Stark shift of 2,2-dichloropropane at 15 kV/cm

Treat 2,2-dichloropropane (SMILES CC(C)(Cl)Cl) as a rigid rotor with principal axes a, b and c, ignoring nuclear spin. Its calculated dipole (B3LYP/def2-SVPD) is 2.42 D along the b axis. With no angular momentum about the field, a state is a function of the field's direction n = (x, y, z) in the frame (a, b, c). In GHz, with its rounded rotational constants, a coupling of 0.5034 per D·kV/cm and L = −i n×∇ on the unit sphere,

H = 3.63 L_x² + 2.39 L_y² + 2.11 L_z² − 18.3y.

Bound its lowest eigenvalue E, and how well 15 kV/cm orients the dipole. All claims are about this model, not about experiment.

Bounds, including derived ones and any figure marked "at least", are rounded outwards (lower ones down, upper ones up). Gaps and percentages come from the printed bounds.

The field term alone gives E ≥ −18.3. To use the kinetic energy, take Barta's bound E ≥ min Hψ/ψ with ψ = exp(k·n). The linear part of this local energy is (5.74k_y − 18.3)y, when k_x = k_z = 0, and the rest is −3.63(n×k)_x² − 2.39(n×k)_y² − 2.11(n×k)_z². Cancelling the linear part, with k ≈ (0, 3.19, 0), proves E ≥ −36.9, worse than before. The better choice k = (0, 1.4, 0) has

Hψ/ψ ≈ −10.264y − 4.136x² − 7.115z².

Add 7.12(x² + y² + z² − 1), which is zero, and complete the squares:

2.984x² + 7.12(y − 0.7208)² + 0.0052z² − 10.819.

Done in exact fractions, this gives E ≥ −10.82.

From above, k = (0, 1.8, 0) has |⟨n⟩| = coth 2|k| − 1/(2|k|) = 0.723717, with |k| = 1.80000, and energy (0.723717/1.80000)(2.87·1.8² − 18.3·1.8). Hence E ≤ −9.505.

For a convergent ladder, keep the spherical harmonics up to J, and within the rest replace the field term by its minimum, −18.3. That lowers H and leaves only shell J + 1 coupled; higher shells lie above 2.11(J + 2)(J + 3) − 18.3. At J = 0 the coupled levels solve E = −18.3²/[3(−12.56 − E)], the rest of shell 1 lies at −13.80 and −12.28, and the bound is the least of all these.

J | lower | Ritz (upper) | gap/|E| | time
0 | −19 | 0 | 198% | 4 ms
1 | −12.2 | −8.0 | 44% | 5 ms
2 | −9.69 | −9.45 | 2.5% | 6 ms
3 | −9.5792 | −9.5726 | 0.069% | 8 ms
4 | −9.577158 | −9.577058 | 0.0010% | 8 ms
5 | −9.5771360 | −9.5771350 | 1.0×10⁻⁵% | 10 ms

So the exponentials miss E by 13% from below and 0.75% from above, and the ladder passes them at J = 2 and J = 3. Second-order perturbation theory, −(18.3²/5.74)/3 = −19.45, is too low by at least 9.8. Harmonic libration about the field, with quanta 8.788 and 11.53, gives half their sum less 18.3, or −8.141, too high by at least 1.4.

E is concave in the field, and its slope against the relative field is −18.3⟨cos⟩, for the angle between dipole and field. At 14.85 and 15.15 kV/cm it is at least −9.44564 and −9.70891, against at most −9.57713 midway. So (−9.44564 + 9.57713)/0.01 ≤ 18.3⟨cos⟩ ≤ (−9.57713 + 9.70891)/0.01, and for 2,2-dichloropropane ⟨cos⟩ lies in [0.7185, 0.7202]. The next eigenvalue of this H, 4.5 above E without a field, lies in [−0.825416, −0.825398] by the last row's matrices, which is 8.75171 to 8.75174 above it.

Gaps and ratios use the printed bounds unless stated. Intermediate decimals and uncertified values are each rounded from full precision, but the libration estimate uses the printed ones. The comparisons with E use the table's best bounds, which are tighter than the worked exponentials'.